Which excitation classes a density-matrix bound needs: phosphorus trifluoride (PF₃) with P–F1 at 2.3 Å, (6e, 6o)

The model geometry is C3v, with these bond lengths in Å: each P–F 1.60. Angle: F1–P–F2 97°. From there P–F1 is set to 2.3 Å, the pieces moving rigidly. H is the Coulomb Hamiltonian of 6 electrons in the 6 natural orbitals of a ¹A′ CASSCF/cc-pVDZ solution, with 18 inner orbitals (12 a′, 6 a″) kept full. This finite model is defined by its integrals in double precision, and its lower bounds say nothing about the continuum.

Orbitals (Cs labels; main atomic weights):
1 (a′): σ(P–F2, P–F3); F2/F3 2p 69%, P 3p 23%
2 (a″): σ(P–F2, P–F3); F2/F3 2p 78%, P 3p 15%
3 (a′): σ(P–F1); F1 2p 71%, P 3p 26%
4 (a′): σ*(P–F1); P 3p 58%, F1 2p 27%
5 (a′): σ*(P–F2, P–F3); P 3p 43%, F2/F3 2p 18%, non-valence 23%
6 (a″): σ*(P–F2, P–F3); P 3p 48%, F2/F3 2p 12%, non-valence 35%

The determinant Φ with occupations |222000⟩ lies at −639.0084 hartree. E is H's lowest singlet eigenvalue, in millihartree (mEh) from there, and −E will be called the correlation energy. If operators are sorted by whether each index is filled or empty in Φ, which classes tighten the lower bound?

Energy bounds are rounded outwards (lower ones down, upper ones up). The gaps and percentages that follow come from the printed numbers.

⟨H⟩ is linear in the one- and two-electron density matrices (the moments), so its minimum under conditions that every state obeys is a lower bound, here certified in interval arithmetic. The minimizing moments are called the optimum. With annihilators a, occupations n = a†a and their total N, ⟨B†B⟩ ≥ 0 for any linear combination B of monomials aa (D), a†a† (Q) or a†a (G). For aaa (T1) or a†aa (T2), the three-electron terms cancel in ⟨B†B + BB†⟩ ≥ 0. The moments are spin-invariant, and obey the sum rules ⟨X(N − 6)⟩ = ⟨XS_z⟩ = 0 for X = 1 or a†a.

Full CI (95 ¹A′ functions) gives a state Ψ with the leading weights |222000⟩ 0.914, |220200⟩ 0.068, |112011⟩ 0.0077, |022020⟩ 0.0026, |202020⟩ 0.0026, |202002⟩ 0.0018 and occupations 1.983, 1.981, 1.861, 0.139, 0.020, 0.015. Ψ proves E ≤ −96.6441 and is numerically exact, so a lower bound's gap to that is its own slack. DQG gives E ≥ −97.128 in 0.05 s, a gap of 0.4839 mEh, or 0.50% of the correlation energy.

Write o for an annihilator on the filled orbitals 1, 2 and 3, and v for one on the empty 4, 5 and 6. The column Φ has ⟨B†B⟩, or ⟨B†B + BB†⟩, in Φ for a monomial B on distinct spin orbitals. Moments are uncertified. Barring one class of monomials from the B of DQG gives:
class | monomials | Φ | E ≥ without it | factor on the gap
oo (D) | C(6,2) = 15 | 1 | −97.880 | ×2.55
ov (D) | 6×6 = 36 | 0 | −97.565 | ×1.90
vv (D) | C(6,2) = 15 | 0 | −98.250 | ×3.32
o†o† (Q) | C(6,2) = 15 | 0 | −97.302 | ×1.36
o†v† (Q) | 6×6 = 36 | 0 | −97.208 | ×1.17
v†v† (Q) | C(6,2) = 15 | 1 | −97.264 | ×1.28
o†o (G) | 6×6 = 36 | 0 | −98.90 | ×4.66
o†v (G) | 6×6 = 36 | 0 | −115.15 | ×38.2
v†o (G) | 6×6 = 36 | 1 | −115.15 | ×38.2
v†v (G) | 6×6 = 36 | 0 | −98.499 | ×3.83

Without vv, the optimum violates D, for example on orbitals 3 [σ(P–F1)], 4 [σ*(P–F1)] and 6 [σ*(P–F2, P–F3)]. Take B₁ = a₃↓a₃↑, B₂ = a₄↓a₄↑ and B₃ = a₆↓a₆↑.
rounded mean of | Ψ | optimum
B₁†B₁ = n₃↑n₃↓ | 0.931 | 0.929
B₂†B₂ = n₄↑n₄↓ | 0.069 | 0.070
B₃†B₃ = n₆↑n₆↓ | 0.003 | 0.002
B₁†B₂ = a†₃↑a†₃↓a₄↓a₄↑ | −0.254 | −0.255
B₁†B₃ = a†₃↑a†₃↓a₆↓a₆↑ | 0.000 | −0.007
B₂†B₃ = a†₄↑a†₄↓a₆↓a₆↑ | 0.000 | −0.018
For B = B₁ + 3B₂ + 3B₃, the last column gives ⟨B†B⟩ = 0.929 + 9×0.070 + 9×0.002 − 6×0.255 − 6×0.007 − 18×0.018 = −0.319, against 0.055 in Ψ.

Without o†o†, the optimum violates Q, for example on orbitals 1 [σ(P–F2, P–F3)], 3 [σ(P–F1)] and 4 [σ*(P–F1)]. Take B₁ = a†₄↑a†₄↓, B₂ = a†₃↑a†₃↓ and B₃ = a†₁↑a†₁↓.
rounded mean of | Ψ | optimum
B₁†B₁ = (1−n₄↑)(1−n₄↓) = 1 − n₄↑ − n₄↓ + n₄↑n₄↓ | 0.930 | 0.930
B₂†B₂ = (1−n₃↑)(1−n₃↓) = 1 − n₃↑ − n₃↓ + n₃↑n₃↓ | 0.069 | 0.069
B₃†B₃ = (1−n₁↑)(1−n₁↓) = 1 − n₁↑ − n₁↓ + n₁↑n₁↓ | 0.004 | 0.002
B₁†B₂ = a₄↓a₄↑a†₃↑a†₃↓ = a†₃↑a†₃↓a₄↓a₄↑ | −0.254 | −0.254
B₁†B₃ = a₄↓a₄↑a†₁↑a†₁↓ = a†₁↑a†₁↓a₄↓a₄↑ | −0.003 | −0.011
B₂†B₃ = a₃↓a₃↑a†₁↑a†₁↓ = a†₁↑a†₁↓a₃↓a₃↑ | 0.001 | −0.020
For B = B₁ + 3B₂ + 3B₃, the last column gives ⟨B†B⟩ = 0.930 + 9×0.069 + 9×0.002 − 6×0.254 − 6×0.011 − 18×0.020 = −0.381, against 0.063 in Ψ.

Without o†v, the optimum violates G, for example on orbitals 2 [σ(P–F2, P–F3)], 3 [σ(P–F1)], 4 [σ*(P–F1)] and 6 [σ*(P–F2, P–F3)]. Take B₁ = a†₄↑a₃↑, B₂ = a†₃↓a₄↓ and B₃ = a†₂↑a₆↑.
rounded mean of | Ψ | optimum
B₁†B₁ = n₃↑(1−n₄↑) = n₃↑ − n₃↑n₄↑ | 0.930 | 0.929
B₂†B₂ = (1−n₃↓)n₄↓ = n₄↓ − n₃↓n₄↓ | 0.069 | 0.071
B₃†B₃ = (1−n₂↑)n₆↑ = n₆↑ − n₂↑n₆↑ | 0.004 | 0.013
B₁†B₂ = a†₃↑a₄↑a†₃↓a₄↓ = a†₃↑a†₃↓a₄↓a₄↑ | −0.254 | −0.257
B₁†B₃ = a†₃↑a₄↑a†₂↑a₆↑ = −a†₂↑a†₃↑a₆↑a₄↑ | −0.001 | −0.103
B₂†B₃ = a†₄↓a₃↓a†₂↑a₆↑ = −a†₂↑a†₄↓a₆↑a₃↓ | 0.001 | −0.007
For B = B₁ + 2B₂ + 2B₃, the last column gives ⟨B†B⟩ = 0.929 + 4×0.071 + 4×0.013 − 4×0.257 − 4×0.103 − 8×0.007 = −0.231, against 0.210 in Ψ.

Now add one three-index class to DQG. An eigenvalue is the least value of a condition's mean square over B with coefficients of norm 1, here at the DQG optimum (– if above −10⁻⁵).
class | monomials | Φ | eigenvalue | E ≥ | gap closed
ooo (T1) | C(6,3) = 20 | 1 | – | −97.128 | 0%
oov (T1) | C(6,2)×6 = 90 | 0 | −0.00058 | −96.914 | 44%
ovv (T1) | 6×C(6,2) = 90 | 0 | −0.00046 | −97.005 | 25%
vvv (T1) | C(6,3) = 20 | 1 | – | −97.128 | 0%
o†oo (T2) | 6×C(6,2) = 90 | 0 | −0.00025 | −97.105 | 4.8%
o†ov (T2) | 6×6×6 = 216 | 0 | −0.00061 | −96.886 | 50%
o†vv (T2) | 6×C(6,2) = 90 | 1 | – | −97.128 | 0%
v†oo (T2) | 6×C(6,2) = 90 | 1 | – | −97.128 | 0%
v†ov (T2) | 6×6×6 = 216 | 0 | −0.00037 | −97.028 | 21%
v†vv (T2) | 6×C(6,2) = 90 | 0 | −0.00027 | −97.121 | 1.4%

Within o†ov, the DQG optimum violates T2, for example on orbitals 1 [σ(P–F2, P–F3)], 3 [σ(P–F1)], 4 [σ*(P–F1)] and 5 [σ*(P–F2, P–F3)]. Take B₁ = a†₃↓a₄↓a₁↑ and B₂ = a†₃↓a₅↓a₃↑ (braces are anticommutators).
rounded mean of | Ψ | DQG
{B₁†, B₁} = n₁↑(1−n₃↓)n₄↓ + (1−n₁↑)n₃↓(1−n₄↓) = n₃↓ − n₁↑n₃↓ + n₁↑n₄↓ − n₃↓n₄↓ | 0.07655 | 0.07731
{B₂†, B₂} = n₃↑(1−n₃↓)n₅↓ + (1−n₃↑)n₃↓(1−n₅↓) | 0.00007 | −0.00005
{B₁†, B₂} = [(1−n₃↓) + n₃↓]a†₁↑a†₄↓a₅↓a₃↑ = a†₁↑a†₄↓a₅↓a₃↑ | −0.00125 | −0.00410
The last column's −0.00005 for B₂ is already impossible, and the cross term makes it worse. For B = B₁ + 12B₂, ⟨B†B + BB†⟩ = 0.07731 − 144×0.00005 − 24×0.00410 = −0.02829, against 0.05663 in Ψ. Alone, this 2×2 block gives E ≥ −97.120, closing 1.7% of the gap.

Two classes in the same B also bring their cross terms. The best six of the 21 pairs within T1 or T2:
pair | their separate shares | E ≥ | gap closed
o†ov with v†ov | 50% and 21% | −96.8206 | 64%
o†vv with v†ov | 0% and 21% | −96.8278 | 62%
o†ov with v†vv | 50% and 1.4% | −96.8318 | 61%
ovv with ooo | 25% and 0% | −96.845 | 58%
oov with vvv | 44% and 0% | −96.846 | 58%
o†oo with v†ov | 4.8% and 21% | −96.849 | 58%

Across o†ov and v†ov, the DQG optimum violates T2, for example on orbitals 2 [σ(P–F2, P–F3)], 3 [σ(P–F1)], 4 [σ*(P–F1)] and 5, 6 [σ*(P–F2, P–F3)]. Take B₁ = a†₂↓a₆↑a₃↓ and B₂ = a†₅↓a₄↑a₃↓.
rounded mean of | Ψ | DQG
{B₁†, B₁} = (1−n₂↓)n₃↓n₆↑ + n₂↓(1−n₃↓)(1−n₆↑) = n₂↓ − n₂↓n₃↓ − n₂↓n₆↑ + n₃↓n₆↑ | 0.072292 | 0.073346
{B₂†, B₂} = n₃↓n₄↑(1−n₅↓) + (1−n₃↓)(1−n₄↑)n₅↓ | 0.000190 | 0.000000
{B₁†, B₂} = −[n₃↓ + (1−n₃↓)]a†₅↓a†₆↑a₄↑a₂↓ = −a†₅↓a†₆↑a₄↑a₂↓ | 0.000400 | 0.001064
In the last column B₂ has a mean square of about zero, which by Cauchy–Schwarz leaves no room for such a cross term. For B = B₁ − 43B₂, ⟨B†B + BB†⟩ = 0.073346 + 1849×0.000000 − 86×0.001064 = −0.018158, against 0.389202 in Ψ. Alone, this 2×2 block gains next to nothing.

Across o†vv and v†ov, the DQG optimum violates T2, for example on orbitals 1, 2 [σ(P–F2, P–F3)], 4 [σ*(P–F1)] and 5, 6 [σ*(P–F2, P–F3)]. Take B₁ = a†₁↓a₆↑a₄↑, B₂ = a†₄↓a₆↑a₁↑ and B₃ = a†₄↓a₅↑a₂↑, with {B₁†, B₃} = 0.
rounded mean of | Ψ | DQG
{B₁†, B₁} = (1−n₁↓)n₄↑n₆↑ + n₁↓(1−n₄↑)(1−n₆↑) = n₁↓ − n₁↓n₄↑ − n₁↓n₆↑ + n₄↑n₆↑ | 0.91891 | 0.91757
{B₂†, B₂} = n₁↑(1−n₄↓)n₆↑ + (1−n₁↑)n₄↓(1−n₆↑) | 0.00426 | 0.00493
{B₃†, B₃} = n₂↑(1−n₄↓)n₅↑ + (1−n₂↑)n₄↓(1−n₅↑) | 0.00494 | 0.00474
{B₁†, B₂} = −[n₆↑ + (1−n₆↑)]a†₄↑a†₄↓a₁↓a₁↑ = −a†₄↑a†₄↓a₁↓a₁↑ | 0.00306 | 0.01721
{B₂†, B₃} = [(1−n₄↓) + n₄↓]a†₁↑a†₆↑a₅↑a₂↑ = a†₁↑a†₆↑a₅↑a₂↑ | −0.00456 | −0.00479
For B = B₁ − 35B₂ − 35B₃, the last column gives ⟨B†B + BB†⟩ = 0.91757 + 1225×0.00493 + 1225×0.00474 − 70×0.01721 − 2450×0.00479 = −0.17688, against 0.80271 in Ψ. Alone, this 3×3 block gives E ≥ −97.116, closing 2.5% of the gap.

From the best pair, classes are added according to the eigenvalue that they expose at the last optimum.
added | eigenvalue | spin-adapted operators | E ≥ | gap over −E | DQG gap closed | seconds
o†ov, v†ov | −0.00063 | 162 | −96.8206 | 0.18% | 64% | 0.2
o†vv | −0.00018 | 198 | −96.7553 | 0.12% | 77% | 0.2
o†oo | −0.00016 | 234 | −96.6873 | 0.045% | 91% | 0.3
v†oo | −0.00009 | 270 | −96.6635 | 0.020% | 96% | 0.4
v†vv | −0.00002 | 306 | −96.6455 | 0.0014% | 99.7% | 0.5
ooo, oov, ovv, vvv | not calculated | 396 | −96.6453 | 0.0012% | 99.8% | 0.6

With 41% of the operators, o†ov and v†ov bring 64% of what all of T1 and T2 bring.